Which parts of the repulsion open the window

Example 1: nitryl fluoride, in the valence orbitals of 6-31G

Nitryl fluoride (FNO₂, SMILES F[N+](=O)[O-], with its heavy atoms numbered from the left). Its nuclei are fixed at these points, in Å:
F 0 0 1.305
N 0 0 −0.239
O3 0 −1.077 −0.629
O4 0 1.077 −0.629
We keep 24 electrons in 16 localized RHF/6-31G valence orbitals, freeze 8 core electrons and leave out everything beyond the span of the intrinsic atomic orbitals (built on a minimal ANO-RCC basis). Filled in Hartree–Fock: 1 = s(F), 2 = px(F), 3 = py(F), 4 = σ(F–N), 5 = σ(N–O3), 6 = πx(N–O3), 7 = σ(N–O4), 8 = πx(N–O4), 9 = sp(O3), 10 = p(O3), 11 = sp(O4), 12 = p(O4). Empty: 13 = σ*(F–N), 14 = σ*(N–O3), 15 = πx*(O3–N–O4), 16 = σ*(N–O4).

H is the Hamiltonian in these orbitals, defined by its integrals rounded to doubles, and E₀ is its lowest singlet energy, in this finite basis and not the continuum. Energies are in millihartree, measured from the Hartree–Fock energy, rounded to −303.24000 hartree. Hartree–Fock means the solution that our iterations reach, which need not be the lowest. Bounds are proved, rounding errors included, and other numbers are only computed. The bounds are rounded outwards, and the windows between them come from the printed numbers. A solve can stop short of its optimum, usually by under 0.1 millihartree, so two solves of the same program can differ slightly.

A lower bound L comes from a semidefinite program that writes H − L as a sum of squares, plus terms that vanish at this electron number and spin. The P, Q and G conditions supply the squares O†O in which O is a sum of terms a_p a_q (P), of terms a†_p a†_q (Q), or of terms a†_p a_q and a constant (G). The T2′ condition supplies (C + u)†(C + u) + (C + v)(C + v)†, whose three-body parts cancel. Here C is a sum of cubic terms a†_p a_q a_r, and u and v are sums of single annihilators. The T1 condition supplies C†C + CC† with C a sum of terms a_p a_q a_r. For a singlet, T1 and T2′ each split by the spin of C, into a doublet and a quartet part. The quartet part of T2′ has no u or v, so it is plain T2. The dual program minimizes the energy over one- and two-electron density matrices that give the vanishing terms a zero mean and no allowed square a negative one. No real state need have these relaxed density matrices. A square's mean is a quadratic form in its coefficients, so each condition says that this form's matrix has no negative eigenvalue. To write it, we normal-order the terms with respect to Hartree–Fock, and count distinct products of spin-orbital operators as orthonormal.

In the tables of lower bounds, each row adds its own conditions to P, Q and G. T2′ there means its doublet part. Some rows restrict the index triples pqr of C, but not u and v. Occupied means filled in Hartree–Fock. Before the bound comes the lowest eigenvalue of the added matrix at the relaxed density matrices of P, Q and G, in thousandths. A negative eigenvalue is a violation, and any above −0.05 is shown as 0. Upper bounds come from selected-CI trial states of up to about a million determinants. For each state we try two or more choices of orbitals and starting point, suggested by a rough solve with the whole T2′ doublet, and keep the most promising. The number in brackets after each upper bound is the state's second-order perturbation correction, which estimates how far the bound is from the truth, unless the search has missed a lower state. Where a second-order correction has too many terms to sum, we estimate it from a random sample of them.

Write H as its Hartree–Fock energy plus F + V, where F is the Fock operator and V the repulsion, both normal-ordered with respect to Hartree–Fock. Without V the lower bound would be exact: the orbital energies have a gap of 618, and for any chemical potential μ in that gap, F − μ(N̂ − N) is a sum of squares, where N̂ counts the electrons and N is their number. To see what makes it inexact we now alter H, and let E₀ be the lowest singlet energy of each altered Hamiltonian.

First we replace V by λV, to see how fast each window opens. Second order (MP2) gives E₀ ≈ −211.5 λ². From the second table on, the exponent is the power of λ that the window follows since the table before, wherever both windows exceed 0.02.

At λ = 0.2, second order gives −8.5, and E₀ ≤ −8.517 (0.00).
conditions | T2′ triples | lowest eigenvalue | E₀ ≥ | window
P, Q and G alone | 0 | – | −9.323 | 0.806
T1 | – | −0.2 | −9.127 | 0.610
T2′ with at least two indices occupied | 3456 | −0.3 | −8.577 | 0.060
T2′ in full | 4096 | −0.4 | −8.521 | 0.004

At λ = 0.6, second order gives −76.1, and E₀ ≤ −79.740 (0.00).
conditions | T2′ triples | lowest eigenvalue | E₀ ≥ | window | exponent
P, Q and G alone | 0 | – | −88.803 | 9.063 | 2.2
T1 | – | −1.6 | −86.936 | 7.196 | 2.2
T2′ with at least two indices occupied | 3456 | −3.1 | −81.562 | 1.822 | 3.1
T2′ in full | 4096 | −4.7 | −79.932 | 0.192 | –

At λ = 0.75, second order gives −119.0, and E₀ ≤ −127.497 (0.00).
conditions | T2′ triples | lowest eigenvalue | E₀ ≥ | window | exponent
P, Q and G alone | 0 | – | −143.463 | 15.966 | 2.5
T1 | – | −2.6 | −140.430 | 12.933 | 2.6
T2′ with at least two indices occupied | 3456 | −5.5 | −131.804 | 4.307 | 3.9
T2′ in full | 4096 | −8.4 | −128.041 | 0.544 | 4.7

At λ = 1, second order gives −211.5, and E₀ ≤ −238.110 (0.00).
conditions | T2′ triples | lowest eigenvalue | E₀ ≥ | window | exponent
P, Q and G alone | 0 | – | −273.582 | 35.472 | 2.8
T1 | – | −7.2 | −267.807 | 29.697 | 2.9
T2′ with at least two indices occupied | 3456 | −12.1 | −252.166 | 14.056 | 4.1
T2′ in full | 4096 | −20.1 | −240.374 | 2.264 | 5.0

At λ = 1.25, second order gives −330.5, and E₀ ≤ −397.239 (0.00).
conditions | T2′ triples | lowest eigenvalue | E₀ ≥ | window | exponent
P, Q and G alone | 0 | – | −467.171 | 69.932 | 3.0
T1 | – | −18.8 | −457.984 | 60.745 | 3.2
T2′ with at least two indices occupied | 3456 | −24.0 | −433.957 | 36.718 | 4.3
T2′ in full | 4096 | −46.4 | −405.029 | 7.790 | 5.5

Now we go back to the true F and V, but keep only some classes of V's terms. The class (pq|rs) holds the terms that move one electron from q to p and another from s to r, and their adjoints, where f is a filled orbital and e an empty one.
- (fe|fe): double excitations.
- (fe|ef): exchange between a hole and a particle.
- (ff|ee): attraction between a hole and a particle.
- (ff|ff): scattering of two holes.
- (ee|ee): scattering of two particles.
- (ff|fe): a hole making a particle–hole pair.
- (ee|fe): a particle making a particle–hole pair.
We start from all of them. Each round tries removing each class but the double excitations, and keeps the removal that leaves the narrowest T2′ window. We never keep the attraction without both kinds of scattering, which balance it. Before each result we give the first-order change in energy, from the previous trial state. The count of electrons is for the new trial state.

Round 1.
removed | first-order change | electrons in empty orbitals | E₀ ≤ | with P, Q and G, ≥ | window | lowest T2′ eigenvalue | with T2′, ≥ | window
(fe|ef) | −117.3 | 1.041 | −476.13 (0.00) | −612.06 | 135.93 | −92.0 | −491.78 | 15.65
(ff|ee) | 356.8 | 0.048 | −104.76 (0.00) | −107.24 | 2.48 | −0.9 | −105.31 | 0.55
(ff|ff) and (ff|ee) | 247.2 | 0.071 | −125.06 (0.00) | −130.82 | 5.76 | −1.9 | −125.75 | 0.69
(ee|ee) and (ff|ee) | 256.7 | 0.066 | −121.21 (0.00) | −126.64 | 5.43 | −1.8 | −121.76 | 0.55
(ff|fe) | 43.3 | 0.245 | −224.24 (0.00) | −279.49 | 55.25 | −31.0 | −227.85 | 3.61
(ee|fe) | 13.1 | 0.291 | −236.11 (0.00) | −284.54 | 48.43 | −25.0 | −240.72 | 4.61
We remove (ff|ee).

Round 2.
removed | first-order change | electrons in empty orbitals | E₀ ≤ | with P, Q and G, ≥ | window | lowest T2′ eigenvalue | with T2′, ≥ | window
(fe|ef) | −23.5 | 0.082 | −136.51 (0.00) | −140.84 | 4.33 | −1.2 | −137.78 | 1.27
(ff|ff) | −16.5 | 0.071 | −125.06 (0.00) | −130.82 | 5.76 | −1.9 | −125.75 | 0.69
(ee|ee) | −13.9 | 0.066 | −121.21 (0.00) | −126.64 | 5.43 | −1.8 | −121.76 | 0.55
(ff|fe) | 3.6 | 0.045 | −103.24 (0.00) | −105.83 | 2.59 | −0.9 | −103.75 | 0.51
(ee|fe) | 1.5 | 0.047 | −104.19 (0.00) | −106.91 | 2.72 | −1.0 | −104.75 | 0.56
We remove (ff|fe).

Round 3.
removed | first-order change | electrons in empty orbitals | E₀ ≤ | with P, Q and G, ≥ | window | lowest T2′ eigenvalue | with T2′, ≥ | window
(fe|ef) | −22.5 | 0.075 | −133.32 (0.00) | −137.58 | 4.26 | −1.1 | −134.39 | 1.07
(ff|ff) | −15.8 | 0.065 | −122.42 (0.00) | −128.22 | 5.80 | −1.8 | −122.95 | 0.53
(ee|ee) | −13.3 | 0.061 | −118.83 (0.00) | −124.80 | 5.97 | −1.8 | −119.28 | 0.45
(ee|fe) | 1.8 | 0.044 | −102.37 (0.00) | −104.48 | 2.11 | −0.9 | −102.78 | 0.41
We remove (ee|fe).

Last, we sort V's terms by how local they are. Put each empty orbital with the filled orbital that it has the largest exchange integral with. That gives the domains {1}, {2}, {3}, {4, 13}, {5, 14}, {6, 15}, {7, 16}, {8}, {9}, {10}, {11} and {12}, each with one pair of electrons. We keep all of F. The only terms that the last row lacks are those that transfer two electrons between domains.
terms kept | first-order change | electrons in empty orbitals | E₀ ≤ | with P, Q and G, ≥ | window | lowest T2′ eigenvalue | with T2′, ≥ | window
all four indices in one domain | – | 0.124 | −78.79 (0.00) | −78.91 | 0.12 | −0.7 | −78.80 | 0.01
also those that leave each electron in its own domain | −1.3 | 0.156 | −108.82 (0.00) | −111.14 | 2.32 | −7.3 | −109.02 | 0.20
also those that swap electrons between two domains | 6.3 | 0.155 | −107.02 (0.00) | −112.99 | 5.97 | −12.2 | −107.23 | 0.21
also those that transfer one electron in all | −5.7 | 0.231 | −184.02 (0.00) | −222.07 | 38.05 | −25.3 | −186.63 | 2.61

Example 2: nitrosamine, in the valence orbitals of 6-31G

The definitions and methods carry over from above, with every symbol now referring to this example.

Nitrosamine (H₂N₂O, SMILES NN=O, with its heavy atoms numbered from the left). Its nuclei are fixed at these points, in Å:
N1 0.139 −1.012 0
N2 −0.487 0.135 0
O 0.212 1.133 0
H4 1.159 −1.078 0
H5 −0.419 −1.85 0
We keep 18 electrons in 14 localized RHF/6-31G valence orbitals, freeze 6 core electrons and leave out everything beyond the span of the intrinsic atomic orbitals (built on a minimal ANO-RCC basis). Filled in Hartree–Fock: 1 = pz(N1), 2 = σ(N1–N2), 3 = σ(N1–H4), 4 = σ(N1–H5), 5 = sp(N2), 6 = σ(N2–O), 7 = πz(N2–O), 8 = s(O), 9 = p(O). Empty: 10 = σ*(N1–N2), 11 = πz*(N1–N2–O), 12 = σ*(N1–H4), 13 = σ*(N1–H5), 14 = σ*(N2–O).

Energies are in millihartree, measured from the Hartree–Fock energy, rounded to −184.73067 hartree.

We use the doublet part of T2′, in which C has spin ½ and is a sum of terms E_pq a_r, where E_pq = a†_p↑ a_q↑ + a†_p↓ a_q↓.

Write H as its Hartree–Fock energy plus F + V, where F is the Fock operator and V the repulsion, both normal-ordered with respect to Hartree–Fock. Without V the lower bound would be exact: the orbital energies have a gap of 587, and for any chemical potential μ in that gap, F − μ(N̂ − N) is a sum of squares, where N̂ counts the electrons and N is their number.

First we raise the energy of every empty orbital in F by δ, which weakens the correlation. Let E₂ be the second-order (MP2) energy. From the second table on, the exponent is the power of E₂ that the window follows since the table before, wherever both windows exceed 0.02.

At δ = 2000, E₂ = −59.2 and E₀ ≤ −62.313 (0.00).
conditions | T2′ triples | lowest eigenvalue | E₀ ≥ | window
P, Q and G alone | 0 | – | −72.774 | 10.461
T2′ with at least one index occupied | 2619 | −2.1 | −62.400 | 0.087
T2′ in full | 2744 | −2.5 | −62.361 | 0.048

At δ = 600, E₂ = −104.4 and E₀ ≤ −115.053 (0.00).
conditions | T2′ triples | lowest eigenvalue | E₀ ≥ | window | exponent
P, Q and G alone | 0 | – | −136.384 | 21.331 | 1.3
T2′ with at least one index occupied | 2619 | −7.5 | −115.570 | 0.517 | 3.1
T2′ in full | 2744 | −9.1 | −115.384 | 0.331 | 3.4

At δ = 150, E₂ = −139.8 and E₀ ≤ −161.574 (0.00).
conditions | T2′ triples | lowest eigenvalue | E₀ ≥ | window | exponent
P, Q and G alone | 0 | – | −195.438 | 33.864 | 1.6
T2′ with at least one index occupied | 2619 | −15.4 | −163.072 | 1.498 | 3.6
T2′ in full | 2744 | −19.2 | −162.594 | 1.020 | 3.9

At δ = 0, E₂ = −158.2 and E₀ ≤ −189.095 (0.00).
conditions | T2′ triples | lowest eigenvalue | E₀ ≥ | window | exponent
P, Q and G alone | 0 | – | −232.212 | 43.117 | 2.0
T2′ with at least one index occupied | 2619 | −21.8 | −191.643 | 2.548 | 4.3
T2′ in full | 2744 | −27.4 | −190.852 | 1.757 | 4.4

At δ = −100, E₂ = −173.8 and E₀ ≤ −215.820 (0.00).
conditions | T2′ triples | lowest eigenvalue | E₀ ≥ | window | exponent
P, Q and G alone | 0 | – | −269.930 | 54.110 | 2.4
T2′ with at least one index occupied | 2619 | −30.8 | −220.110 | 4.290 | 5.5
T2′ in full | 2744 | −37.9 | −218.716 | 2.896 | 5.3

Now we go back to the true F and V, but keep only some classes of V's terms.
We start from all of them.

Round 1.
removed | first-order change | electrons in empty orbitals | E₀ ≤ | with P, Q and G, ≥ | window | lowest T2′ eigenvalue | with T2′, ≥ | window
(fe|ef) | −80.7 | 0.743 | −351.55 (0.00) | −467.59 | 116.04 | −85.1 | −358.88 | 7.33
(ff|ee) | 271.6 | 0.038 | −83.26 (0.00) | −85.71 | 2.45 | −0.8 | −83.66 | 0.40
(ff|ff) and (ff|ee) | 194.4 | 0.053 | −98.00 (0.00) | −104.45 | 6.45 | −2.0 | −98.47 | 0.47
(ee|ee) and (ff|ee) | 199.5 | 0.051 | −96.19 (0.00) | −102.04 | 5.85 | −2.2 | −96.59 | 0.40
(ff|fe) | 18.0 | 0.207 | −186.21 (0.00) | −253.90 | 67.69 | −40.8 | −189.72 | 3.51
(ee|fe) | 8.4 | 0.222 | −190.48 (0.00) | −260.30 | 69.82 | −43.3 | −194.43 | 3.95
We remove (ff|ee).

Round 2.
removed | first-order change | electrons in empty orbitals | E₀ ≤ | with P, Q and G, ≥ | window | lowest T2′ eigenvalue | with T2′, ≥ | window
(fe|ef) | −16.3 | 0.060 | −104.76 (0.00) | −108.44 | 3.68 | −1.1 | −105.57 | 0.81
(ff|ff) | −12.3 | 0.053 | −98.00 (0.00) | −104.45 | 6.45 | −2.0 | −98.47 | 0.47
(ee|ee) | −11.0 | 0.051 | −96.19 (0.00) | −102.04 | 5.85 | −2.2 | −96.59 | 0.40
(ff|fe) | 1.7 | 0.037 | −82.89 (0.00) | −85.73 | 2.84 | −0.9 | −83.28 | 0.39
(ee|fe) | 0.8 | 0.037 | −83.31 (0.00) | −86.20 | 2.89 | −0.9 | −83.73 | 0.42
We remove (ff|fe).

Last, we sort V's terms by how local they are. Put each empty orbital with the filled orbital that it has the largest exchange integral with. That gives the domains {1}, {2, 10}, {3, 12}, {4, 13}, {5}, {6, 14}, {7, 11}, {8} and {9}, each with one pair of electrons.
terms kept | first-order change | electrons in empty orbitals | E₀ ≤ | with P, Q and G, ≥ | window | lowest T2′ eigenvalue | with T2′, ≥ | window
all four indices in one domain | – | 0.137 | −91.97 (0.00) | −92.15 | 0.18 | −1.1 | −91.99 | 0.02
also those that leave each electron in its own domain | −0.6 | 0.156 | −131.88 (0.00) | −134.83 | 2.95 | −29.4 | −132.16 | 0.28
also those that swap electrons between two domains | 7.3 | 0.163 | −129.69 (0.00) | −137.17 | 7.48 | −27.4 | −129.98 | 0.29
also those that transfer one electron in all | −4.7 | 0.193 | −166.72 (0.00) | −194.33 | 27.61 | −20.8 | −168.11 | 1.39

Example 3: nitrosamine with its H4–N1–N2–O dihedral at 90°, in the valence orbitals of 6-31G

The definitions and methods carry over from above, with every symbol now referring to this example.

Nitrosamine (H₂N₂O, SMILES NN=O, with its heavy atoms numbered from the left), turned about its N1–N2 bond so that the dihedral H4–N1–N2–O is 90° (from 0°). Its nuclei are fixed at these points, in Å:
N1 0.16 0.207 −0.987
N2 0.261 −0.401 0.164
O −0.397 0.061 1.08
H4 0.777 0.977 −1.255
H5 −0.556 −0.106 −1.622
We keep 18 electrons in 14 localized RHF/6-31G valence orbitals, freeze 6 core electrons and leave out everything beyond the span of the intrinsic atomic orbitals (built on a minimal ANO-RCC basis). They are 9 filled and 5 empty valence.

Energies are in millihartree, measured from the Hartree–Fock energy, rounded to −184.67475 hartree.

We use the doublet part of T2′, in which C has spin ½ and is a sum of terms E_pq a_r, where E_pq = a†_p↑ a_q↑ + a†_p↓ a_q↓.

Write H as its Hartree–Fock energy plus F + V, where F is the Fock operator and V the repulsion, both normal-ordered with respect to Hartree–Fock. Without V the lower bound would be exact: the orbital energies have a gap of 503, and for any chemical potential μ in that gap, F − μ(N̂ − N) is a sum of squares, where N̂ counts the electrons and N is their number.

First we raise the energy of every empty orbital in F by δ, which weakens the correlation. Let E₂ be the second-order (MP2) energy. From the second table on, the exponent is the power of E₂ that the window follows since the table before, wherever both windows exceed 0.02.

At δ = 3000, E₂ = −43.8 and E₀ ≤ −45.685 (0.00).
conditions | T2′ triples | lowest eigenvalue | E₀ ≥ | window
P, Q and G alone | 0 | – | −52.977 | 7.292
T2′ with p empty and q and r occupied, or the reverse | 630 | −0.8 | −46.753 | 1.068
T2′ in full | 2744 | −1.3 | −45.705 | 0.020

At δ = 500, E₂ = −106.9 and E₀ ≤ −119.472 (0.00).
conditions | T2′ triples | lowest eigenvalue | E₀ ≥ | window | exponent
P, Q and G alone | 0 | – | −141.401 | 21.929 | 1.2
T2′ with p empty and q and r occupied, or the reverse | 630 | −5.9 | −127.373 | 7.901 | 2.2
T2′ in full | 2744 | −9.8 | −119.851 | 0.379 | –

At δ = 150, E₂ = −135.3 and E₀ ≤ −157.730 (0.00).
conditions | T2′ triples | lowest eigenvalue | E₀ ≥ | window | exponent
P, Q and G alone | 0 | – | −190.493 | 32.763 | 1.7
T2′ with p empty and q and r occupied, or the reverse | 630 | −11.3 | −172.660 | 14.930 | 2.7
T2′ in full | 2744 | −18.6 | −158.633 | 0.903 | 3.7

At δ = 0, E₂ = −153.3 and E₀ ≤ −185.075 (0.00).
conditions | T2′ triples | lowest eigenvalue | E₀ ≥ | window | exponent
P, Q and G alone | 0 | – | −228.628 | 43.553 | 2.3
T2′ with p empty and q and r occupied, or the reverse | 630 | −16.8 | −210.672 | 25.597 | 4.3
T2′ in full | 2744 | −28.0 | −186.595 | 1.520 | 4.2

At δ = −200, E₂ = −188.1 and E₀ ≤ −415.624 (−0.01).
conditions | T2′ triples | lowest eigenvalue | E₀ ≥ | window | exponent
P, Q and G alone | 0 | – | −478.687 | 63.063 | 1.8
T2′ with p empty and q and r occupied, or the reverse | 630 | −11.6 | −475.424 | 59.800 | 4.1
T2′ in full | 2744 | −69.2 | −419.052 | 3.428 | 4.0

Now we go back to the true F and V, but keep only some classes of V's terms.
We start from all of them.

Round 1.
removed | first-order change | electrons in empty orbitals | E₀ ≤ | with P, Q and G, ≥ | window | lowest T2′ eigenvalue | with T2′, ≥ | window
(fe|ef) | −78.8 | 0.729 | −346.44 (−0.01) | −455.99 | 109.55 | −92.2 | −351.92 | 5.48
(ff|ee) | 285.7 | 0.035 | −79.41 (0.00) | −81.60 | 2.19 | −0.8 | −79.76 | 0.35
(ff|ff) and (ff|ee) | 207.1 | 0.049 | −93.24 (0.00) | −99.10 | 5.86 | −1.7 | −93.63 | 0.39
(ee|ee) and (ff|ee) | 209.6 | 0.048 | −92.08 (0.00) | −97.61 | 5.53 | −2.1 | −92.42 | 0.34
(ff|fe) | 7.5 | 0.241 | −187.93 (0.00) | −254.84 | 66.91 | −42.5 | −191.09 | 3.16
(ee|fe) | 4.3 | 0.246 | −189.47 (0.00) | −259.84 | 70.37 | −47.6 | −192.95 | 3.48
We remove (ee|ee) and (ff|ee).

Round 2.
removed | first-order change | electrons in empty orbitals | E₀ ≤ | with P, Q and G, ≥ | window | lowest T2′ eigenvalue | with T2′, ≥ | window
(fe|ef) | −20.0 | 0.081 | −119.69 (0.00) | −127.75 | 8.06 | −2.9 | −120.43 | 0.74
(ff|ff) | −15.9 | 0.073 | −112.24 (0.00) | −132.39 | 20.15 | −8.9 | −112.55 | 0.31
(ff|fe) | 1.2 | 0.048 | −92.19 (0.00) | −98.60 | 6.41 | −2.2 | −92.53 | 0.34
(ee|fe) | 0.7 | 0.048 | −92.46 (0.00) | −98.68 | 6.22 | −2.1 | −92.81 | 0.35
We remove (ff|ff).